²⁸Si in the d5/2–s1/2–d3/2 shell model with a Gaussian force, spin 0

²⁸Si is modelled as six protons and six neutrons outside an inert ¹⁶O core, in the finite basis of the orbits 0d5/2, 1s1/2 and 0d3/2 at ε = 0, 0.9 and 5.1 MeV. They interact only through the force v exp(−r₁₂²/(0.8 b)²), for oscillator orbitals of length b, with v = −40, −40, 8 and 8 MeV in triplet-even, singlet-even, triplet-odd and singlet-odd states. Bound E, the lowest of the 3,372 levels with spin I = 0.

Bounds are rounded outwards (lower ones down, upper ones up). Gaps come from the printed numbers, and each set of other percentages is rounded to sum to 100%, counting any unlisted rest.

Diagonal elements of the interaction V, in MeV:
d5/2–d5/2, J = 0…5: −2.22, −1.17, −0.57, −0.91, −0.28, −1.87
d5/2–s1/2, J = 2, 3: −0.59, −1.74 (T = 0) and −0.97, 0.17 (T = 1)
d5/2–d3/2, J = 1…4: −2.88, −1.48, −0.77, −1.87 (T = 0) and 0.29, −0.18, 0.12, −1.47 (T = 1)
s1/2–s1/2, J = 0, 1: −2.06, −2.06
s1/2–d3/2, J = 1, 2: −1.74, −0.97 (T = 0) and 0.17, −0.59 (T = 1)
d3/2–d3/2, J = 0…3: −1.38, −1.04, −0.32, −1.54
Between J = 0 pairs in d5/2, s1/2, d3/2, V ≈ [−2.22, −0.76, −2.05; −0.76, −2.06, −0.62; −2.05, −0.62, −1.38].

Average over all determinants of protons (d5/2)⁶, neutrons (d5/2)⁶. Pair counts times means of the unrounded V, isospin 0 then 1, are 21·(−1.448) + 45·(−0.504) for d5/2–d5/2. With Σε = 0, this centroid, taken without regard to spin, is −53.09.

H is the sum over 66 pairs of V + (ε₁ + ε₂)/11, whose lowest eigenvalues, with their (J, T), are at least −4.017 (0, 1), −3.994 (1, 0), −2.460 (3, 0) and −2.298 (2, 1). So E ≥ 66·(−4.017) ≥ −265.13. By Yang's bound one pair state holds at most 12·14/(2·24) = 7/2 pairs, so filling the multiplets gives E ≥ (21/2)·(−4.017) + (21/2)·(−3.994) + (49/2)·(−2.460) + (41/2)·(−2.298) ≥ −191.50.

Minimizing ⟨H⟩ over two-body density matrices that obey necessary conditions gives a lower bound. Coupled to good angular momentum, the matrix has 63 entries, with ⟨I²⟩ = 0. D, Q and G require ⟨O†O⟩ ≥ 0 for O = aa, a†a† and a†a, and T1 and T2 require ⟨O†O + OO†⟩ ≥ 0 for a†a†a† and a†a†a, in blocks labelled by the rank and isospin of O. Where a row's optimum clearly violates a block not yet imposed, one is named.
conditions | blocks, largest size | E ≥ | gap | violated eigenvalue | time
D | 10, 5 | −214.61 | 2279% | G(0, 1): −7.5 | 30 ms
DQ | 20, 5 | −196.48 | 2012% | G(0, 1): −5.0 | 50 ms
DG | 22, 8 | −65.78 | 87% | Q(3, 0): −0.14 | 0.1 s
DQG | 32, 8 | −65.05 | 76% | T2(5/2, 1/2): −0.18 | 0.1 s
+T1 | 45, 22 | −63.80 | 58% | T2(5/2, 1/2): −0.10 | 0.3 s
+T2 | 60, 66 | −60.83 | 14% | – | 1 s
From above, diagonalization (93,710 states, 15 s) gives −59.88. So −60.83 ≤ E ≤ −59.88 MeV, with the lower bound from the +T2 row, whose own certificate isn't printed. Gaps to that upper bound are shares of 6.79 MeV, the trial state's gain below the centroid.

In the trial state, the DQG certificate's squares make up its gap of 5.17 MeV (G 79%, Q 14%, D 7%). Of its 12 G blocks, these matter most. Listed, from unrounded values, are the lowest eigenvalue at the DQ optimum, the MeV lost if the block is dropped, its squares' value in the trial state, and the main transitions in its leading square (where that is well determined).
block | eigenvalue | loss | value | transitions
(1, 0) | −1.65 | 20 | 0.27 | –
(0, 1) | −5.00 | 18 | 0.01 | 51% d5/2→d5/2, 36% d3/2→d3/2, 13% s1/2→s1/2
(1, 1) | −1.97 | 10 | 1.23 | 48% d3/2→d5/2, 23% d5/2→d5/2, 14% s1/2→s1/2
(3, 0) | −2.35 | 2.4 | 0.52 | 49% d3/2→d5/2, 24% d3/2→d3/2, 17% d5/2→d5/2
(2, 1) | −3.57 | 2.4 | 0.66 | 40% d3/2→d5/2, 23% d3/2→s1/2, 17% s1/2→d5/2
(2, 0) | −3.55 | 1.5 | 0.51 | 58% d3/2→d5/2, 16% d3/2→s1/2, 9% s1/2→d3/2
(3, 1) | −1.52 | 0.80 | 0.76 | 28% d5/2→d5/2, 24% d3/2→d5/2, 21% s1/2→d5/2
(4, 0) | −0.13 | 0.11 | 0.12 | 78% d3/2→d5/2, 22% d5/2→d3/2

The orbits' occupations (uncertified), and the number of pairs in the fullest J = 0 isotriplet:
optimum | d5/2 | s1/2 | d3/2 | pairs
DQ | 6.00 | 2.00 | 4.00 | <0.001
DQG | 7.72 | 2.46 | 1.82 | 3.10
+T1 | 7.90 | 2.49 | 1.61 | 3.30
+T2 | 8.30 | 2.68 | 1.02 | 3.01
diagonalization | 8.31 | 2.65 | 1.03 | 3.17

With ⟨H⟩ ≤ −59.88 added, the last rung proves that the lowest state has, on average, 7.04 to 9.93 nucleons in d5/2, 1.14 to 3.71 in s1/2 and 0.33 to 2.01 in d3/2. So d5/2 holds at least 2.07 fewer than the 12 of simple filling.